Borromean windows of AAABC and its parts, in two-Yukawa wells

Particles move in the three-dimensional continuum at zero total momentum, with H = Σkᵢpᵢ² + gΣxᵢⱼ v(rᵢⱼ), p = −i∇ and v(r) = 2 exp(−3r)/r − exp(−r)/r. Here k = ħ²/2m is 1 for A, 1/2 for B and 1 for C, and x is 0 for AA, 1 for AB, 1.3 for AC and 1 for BC. Like particles are bosons. For AAB, AAC, ABC, AAAB, AAAC, AABC and AAABC, numbered as written, bound the critical g above which H has negative spectrum. Which can be bound while none of their parts is?

Bounds are rounded outwards (lower ones down, upper ones up), which can only narrow a proved window. The table's ratios come from the printed bounds, and are also rounded outwards.

Counting nodes at zero energy shows that p² + gv first binds at g₀ ∈ [2.9453, 2.9454]. So a pair binds at g₀(kᵢ + kⱼ)/x, which is in [4.417, 4.419] for AB, [4.531, 4.532] for AC and [4.417, 4.419] for BC.
If the kinetic energy T is at least Σaᵢⱼpᵢⱼ², with each pᵢⱼ conjugate to rᵢⱼ, then H ≥ 0 for g ≤ g₀ min(a/x). The naive shares (kᵢ + kⱼ)/(number of bodies − 1) drop each pair's overall motion, and Hall and Post's (kᵢ + kⱼ)(mᵢ + mⱼ)/Σm do not. Better still, take a simplex with squared edges Dᵢⱼ, put (Dⱼₗ − Dᵢₗ)/2Dᵢⱼ of each spectator's pₗ into pᵢⱼ, match T whenever pᵢ = −pⱼ and the rest vanish, and tune D until a is nearly proportional to x. Shares and their equations are exact rationals, used unrounded, and decimals of a/x are rounded down. In the other direction, a trial state has negative energy above g = ⟨T⟩/⟨−Σxv⟩.

AAB. For AB, the naive a/x = 3/4 gives 2.208, and Hall and Post's 9/8 gives 3.313. Edges D₁₂ = 43 and D₁₃ = 26 give p₁₂ = (p₁ − p₂)/2 and p₁₃ = (p₁ − p₃)/2 − (17/52)p₂. Matching needs
a₁₂ + 1.3676 a₁₃ ≈ 2
(1/4) a₁₂ + 1.0300 a₁₃ ≈ 1.5
so T ≈ 0.01236 p₁₂² + 1.453 (p₁₃² + p₂₃²). Now a/x ≥ 1.453, and nothing binds up to 4.279.

AAC. For AC, the naive a/x = 10/13 gives 2.265, and Hall and Post's 40/39 gives 3.020. Edges D₁₂ = 38 and D₁₃ = 26 give p₁₂ = (p₁ − p₂)/2 and p₁₃ = (p₁ − p₃)/2 − (3/13)p₂. Matching needs
a₁₂ + (361/338) a₁₃ = 2
(1/4) a₁₂ + (725/676) a₁₃ = 2
so T = (4/363) p₁₂² + (676/363) (p₁₃² + p₂₃²). Now a/x ≥ 1.432, and nothing binds up to 4.217.

ABC. For AB, AC and BC, the naive a/x = (3/4, 10/13, 3/4) gives 2.208, and Hall and Post's (9/8, 10/13, 9/8) gives 2.265. Edges D₁₂ = 17, D₁₃ = 20 and D₂₃ = 17 give p₁₂ = (p₁ − p₂)/2 − (3/34)p₃, p₁₃ = (p₁ − p₃)/2 and p₂₃ = (p₂ − p₃)/2 + (3/34)p₁. Matching needs
a₁₂ + (1/4) a₁₃ + (49/289) a₂₃ = 3/2
(100/289) a₁₂ + a₁₃ + (100/289) a₂₃ = 2
(49/289) a₁₂ + (1/4) a₁₃ + a₂₃ = 3/2
so T = (289/288) p₁₂² + (47/36) p₁₃² + (289/288) p₂₃². Now a/x ≥ (1.003, 1.004, 1.003), and nothing binds up to 2.954.

AAAB. For AB, the naive a/x = 1/2 gives 1.472, and Hall and Post's 9/10 gives 2.650. Edges D₁₂ = 67 and D₁₄ = 40 give p₁₂ = (p₁ − p₂)/2 and p₁₄ = (p₁ − p₄)/2 − (27/80)(p₂ + p₃). Matching needs
(3/2) a₁₂ + 1.4028 a₁₄ ≈ 2
(1/2) a₁₂ + 1.0528 a₁₄ ≈ 1.5
so T ≈ 0.001602 (p₁₂² + p₁₃² + p₂₃²) + 1.424 (p₁₄² + p₂₄² + p₃₄²). Now a/x ≥ 1.423, and nothing binds up to 4.191.

AAAC. For AC, the naive a/x = 20/39 gives 1.510, and Hall and Post's 10/13 gives 2.265. Edges D₁₂ = 136 and D₁₄ = 91 give p₁₂ = (p₁ − p₂)/2 and p₁₄ = (p₁ − p₄)/2 − (45/182)(p₂ + p₃). Matching needs
(3/2) a₁₂ + 1.1168 a₁₄ ≈ 2
(1/2) a₁₂ + 1.1278 a₁₄ ≈ 2
so T ≈ 0.01939 (p₁₂² + p₁₃² + p₂₃²) + 1.765 (p₁₄² + p₂₄² + p₃₄²). Now a/x ≥ 1.357, and nothing binds up to 3.996.

AABC. For AB, AC and BC, the naive a/x = (1/2, 20/39, 1/2) gives 1.472, and Hall and Post's (9/10, 8/13, 9/10) gives 1.812. Edges D₁₂ = 97, D₁₃ = 65, D₁₄ = 74 and D₃₄ = 53 give p₁₂ = (p₁ − p₂)/2, p₁₃ = (p₁ − p₃)/2 − (16/65)p₂ − (21/130)p₄, p₁₄ = (p₁ − p₄)/2 − (23/148)p₂ − (3/37)p₃ and p₃₄ = (p₃ − p₄)/2 + (9/106)(p₁ + p₂). Matching needs
a₁₂ + 1.1135 a₁₃ + 0.8591 a₁₄ ≈ 2
(1/4) a₁₂ + 1.0644 a₁₃ + 0.3432 a₁₄ + 0.1723 a₃₄ ≈ 1.5
(1/4) a₁₂ + 0.4448 a₁₃ + 1.1187 a₁₄ + 0.3421 a₃₄ ≈ 2
0.2291 a₁₃ + 0.3510 a₁₄ + a₃₄ ≈ 1.5
so T ≈ 0.01560 p₁₂² + 0.8878 (p₁₃² + p₂₃²) + 1.159 (p₁₄² + p₂₄²) + 0.8897 p₃₄². Now a/x ≥ (0.8877, 0.8916, 0.8897), and nothing binds up to 2.614.

AAABC. For AB, AC and BC, the naive a/x = (3/8, 5/13, 3/8) gives 1.104, and Hall and Post's (3/4, 20/39, 3/4) gives 1.510. Edges D₁₂ = 155, D₁₄ = 101, D₁₅ = 113 and D₄₅ = 72 give p₁₂ = (p₁ − p₂)/2, p₁₄ = (p₁ − p₄)/2 − (27/101)(p₂ + p₃) − (41/202)p₅, p₁₅ = (p₁ − p₅)/2 − (21/113)(p₂ + p₃) − (29/226)p₄ and p₄₅ = (p₄ − p₅)/2 + (1/12)(p₁ + p₂ + p₃). Matching needs
(3/2) a₁₂ + 1.1776 a₁₄ + 0.9408 a₁₅ ≈ 2
(1/2) a₁₂ + 1.1083 a₁₄ + 0.4014 a₁₅ + 0.1736 a₄₅ ≈ 1.5
(1/2) a₁₂ + 0.5025 a₁₄ + 1.1974 a₁₅ + 0.3403 a₄₅ ≈ 2
0.2647 a₁₄ + 0.4144 a₁₅ + a₄₅ ≈ 1.5
so T ≈ 0.001098 (p₁₂² + p₁₃² + p₂₃²) + 0.8296 (p₁₄² + p₂₄² + p₃₄²) + 1.086 (p₁₅² + p₂₅² + p₃₅²) + 0.8304 p₄₅². Now a/x ≥ (0.8296, 0.8351, 0.8304), and nothing binds up to 2.443.

Sums of correlated Gaussians (their number and time in brackets) give upper bounds. A cluster also has negative spectrum once any part of it does, which gives the better upper bound 4.419 for AAB (from AB) and 4.419 for AAAB (from AB). The last column is the critical g relative to the g at which one of the cluster's pairs first binds, so it is at most 1.
cluster | critical g ≥ | ≤, small basis | ≤, large basis | ratio
AAB | 4.279 | 4.439 (8, 0.3 s) | 4.425 (32, 1.8 s) | [0.968, 1.000]
AAC | 4.217 | 4.582 (8, 0.2 s) | 4.502 (32, 1.8 s) | [0.930, 0.994]
ABC | 2.954 | 3.618 (8, 0.2 s) | 3.549 (32, 1.2 s) | [0.668, 0.804]
AAAB | 4.191 | 4.532 (6, 0.4 s) | 4.420 (28, 4.0 s) | [0.948, 1.000]
AAAC | 3.996 | 4.537 (6, 0.3 s) | 4.444 (28, 5.8 s) | [0.881, 0.981]
AABC | 2.614 | 3.307 (10, 0.5 s) | 3.261 (48, 8.2 s) | [0.591, 0.739]
AAABC | 2.443 | 3.145 (6, 0.8 s) | 3.092 (28, 13 s) | [0.552, 0.701]
For AAB no window below the pair's 4.417 is proved. AAC is bound with no bound part for 4.502 < g ≤ 4.531. ABC is bound with no bound part for 3.549 < g ≤ 4.417. For AAAB no window below the pair's 4.417 is proved. AAAC has negative spectrum before any pair does, but AAC is only excluded up to 4.217, so which of them binds first is undecided. AABC has negative spectrum before any pair does, but ABC is only excluded up to 2.954, so which of them binds first is undecided. AAABC has negative spectrum before any pair does, but AABC is only excluded up to 2.614, so which of them binds first is undecided.